Casimir bounds for a Heisenberg magnet in a field on an infinite decorated chain of four sites per cell

Site i has spin sᵢ and spin vector Sᵢ (ħ = 1). H is the sum of h over all shifts of the site numbers by multiples of 4. Enclose the ground-state energy per cell, e₀, for
  h = S₁·S₃ + S₂·S₃ + S₃·S₄ + S₃·S₆ + S₃·S₇ + S₃·S₈ + S₄·S₅ − 6(S₁ᶻ + S₂ᶻ + S₃ᶻ + S₄ᶻ), with all spins 1

Bounds are rounded outwards (lower ones down, upper ones up). Percentages come from the rounded numbers as printed.

Giving each term its own lowest eigenvalue, e₀ ≥ −38. Larger blocks can do better, and the addition of angular momenta solves some of them. Translates of a term count as the same term.

If the spins of two groups of sites add up to p ≥ q, the scalar product of their spin vectors is at least −q(p + 1). Two groups of sites whose spins add up to p and q have, at total spin S, a scalar product of at least [S(S+1) − p(p+1) − q(q+1)]/2. When a block's field μ equals one of its allowed values of S, S(S+1)/2 − μS is least there. Allowing single bonds to take shares of the field, write h as the sum of the left sides in
  −S₄·S₅ ≥ −1
  −S₁ᶻ ≥ −1
  3(−S₂ᶻ) ≥ −3
  2[S₅·S₄ − 2(S₄ + S₅)ᶻ] ≥ 2[(6 − 2·2)/2 − 4] = −6
  S₁·S₃ − (S₁ + S₃)ᶻ ≥ (2 − 2·2)/2 − 1 = −2
  S₆·S₃ − 2(S₃ + S₆)ᶻ ≥ (6 − 2·2)/2 − 4 = −3
  S₂·S₃ − (S₂ + S₃)ᶻ ≥ −2
  S₇·S₃ ≥ −1·2 = −2
  S₃·S₄ − (S₃ + S₄)ᶻ ≥ −2
  S₃·S₈ − (S₃ + S₈)ᶻ ≥ −2
The shared terms add up: −1 + 2 = 1 for S₄·S₅; −1 − 2·2 − 1 = −6 for S₁ᶻ; −3 − 1·2 − 1 = −6 for S₂ᶻ; −2·2 − 1 − 1 = −6 for S₄ᶻ; −1 − 1·2 − 1 − 1 − 1 = −6 for S₃ᶻ. So e₀ ≥ −24.

Allowing stars (a site with some of its neighbours), write h as the sum of the left sides in
  −S₁ᶻ ≥ −1
  S₅·S₄ − 2(S₄ + S₅)ᶻ ≥ −3
  (1/2)[S₇·S₃ − (S₃ + S₇)ᶻ] ≥ (1/2)[(2 − 2·2)/2 − 1] = −1
  (1/4)S₇·(S₃ + S₁₁) ≥ −(1/4)·1·3 = −3/4
  S₃·(S₄ + S₈) − 2(S₃ + S₄ + S₈)ᶻ ≥ (6 − 2 − 6)/2 − 4 = −5
  S₃·(S₁ + S₂ + S₆) − 3(S₁ + S₂ + S₃ + S₆)ᶻ ≥ (12 − 2 − 12)/2 − 9 = −10
Here −1 − 1·2 − 1·3 = −6 for S₁ᶻ; −1·2 − 1·4 = −6 for S₄ᶻ; 1/2 + (1/4)·2 = 1 for S₃·S₇; −(1/2)·2 − 1·2 − 1·3 = −6 for S₃ᶻ; −1·6 = −6 for S₂ᶻ. So e₀ ≥ −83/4 = −20.75.

Over all pairs of a group with total spin S, Σ Sᵢ·Sⱼ = [S(S+1) − Σ sᵢ(sᵢ+1)]/2. Allowing fully connected groups, write h as the sum of the left sides in
  (6/11)(−S₁ᶻ) ≥ −6/11
  S₅·S₄ − 2(S₄ + S₅)ᶻ ≥ −3
  (5/44)S₇·(S₃ + S₁₁) ≥ −(5/44)·1·3 = −15/44
  (5/22)[S₃·(S₁ + S₂ + S₄) − 3(S₁ + S₂ + S₃ + S₄)ᶻ] ≥ (5/22)[(12 − 2 − 12)/2 − 9] = −25/11
  (1/11)[S₃·(S₁ + S₂ + S₆) − 3(S₁ + S₂ + S₃ + S₆)ᶻ] ≥ (1/11)[(12 − 2 − 12)/2 − 9] = −10/11
  (5/22)[S₃·(S₁ + S₄ + S₆) − 3(S₁ + S₃ + S₄ + S₆)ᶻ] ≥ −25/11
  (5/11)[S₃·(S₁ + S₂ + S₆ + S₈) − 4(S₁ + S₂ + S₃ + S₆ + S₈)ᶻ] ≥ (5/11)[(20 − 2 − 20)/2 − 16] = −85/11
  (5/22)[S₃·S₆ + S₃·S₇ + S₆·S₇ − 2(S₃ + S₆ + S₇)ᶻ] ≥ (5/22)[(6 − 3·2)/2 − 4] = −10/11
  (3/11)[S₃·S₇ + S₃·S₈ + S₇·S₈ − (S₃ + S₇ + S₈)ᶻ] ≥ (3/11)[(2 − 3·2)/2 − 1] = −9/11
  (3/11)[S₃·S₇ + S₃·S₈ + S₇·S₈ − 2(S₃ + S₇ + S₈)ᶻ] ≥ (3/11)[(6 − 3·2)/2 − 4] = −12/11
Here −6/11 − 1·2 − (5/22)·3 − (1/11)·3 − (5/22)·3 − (5/11)·4 = −6 for S₁ᶻ; −1·2 − (5/22)·3 − (5/22)·3 − (5/11)·4 − 3/11 − (3/11)·2 = −6 for S₄ᶻ; (5/44)·2 + 5/22 + 3/11 + 3/11 = 1 for S₃·S₇; 5/22 + 1/11 + 5/22 + 5/11 = 1 for S₁·S₃; 5/22 + 1/11 + 5/11 + 5/22 = 1 for S₂·S₃; 5/22 + 5/22 + 3/11 + 3/11 = 1 for S₃·S₄; −(5/22)·3 − (1/11)·3 − (5/22)·3 − (5/11)·4 − (5/22)·4 − (3/11)·2 − (3/11)·4 = −6 for S₃ᶻ; −(5/22)·3 − (1/11)·6 − (5/22)·3 − (5/11)·8 − (5/22)·2 = −6 for S₂ᶻ; 1/11 + 5/22 + 5/11 + 5/22 = 1 for S₃·S₆; 5/11 + 3/11 + 3/11 = 1 for S₃·S₈. So e₀ ≥ −875/44 ≥ −19.8864. Allowing bipartite blocks (two groups with every bond between them) gains nothing.

For an upper bound, take the state, repeated every eight sites, with
  S₅ + S₁₀ + S₁₁ (spin 3) and S₇ coupled to spin 2 up, with scalar product −4 and ⟨S₅ᶻ⟩ = ⟨S₁₀ᶻ⟩ = ⟨S₁₁ᶻ⟩ = 8/9, ⟨S₇ᶻ⟩ = −2/3
  S₄ᶻ = S₆ᶻ = S₈ᶻ = S₉ᶻ = 1
In a group of sites at its largest spin p, Sᵢ acts as sᵢ/p times the group's spin, and an inner bond gives sᵢsⱼ. The moments follow from a rule: if spins p and q are coupled to total spin S with Sᶻ = S, the first has the mean z component [S(S+1) + p(p+1) − q(q+1)]/(2S + 2). A bond between separate factors of the state gives ⟨Sᵢᶻ⟩⟨Sⱼᶻ⟩. Two cells give e₀ ≤ [8/9 + 1 + 8/9 + 8/9 + (8/9)·(−2/3) + 8/9 + 8/9 − 4/3 − 2/3 − 2/3 − 4/3 − 4/3 − 2/3 + 1 − 6·6]/2 = −488/27 ≤ −18.0740.

Hence −19.8864 ≤ e₀ ≤ −18.0740, a gap of 10% of the trial energy's depth below the spectrum's mean (at 0).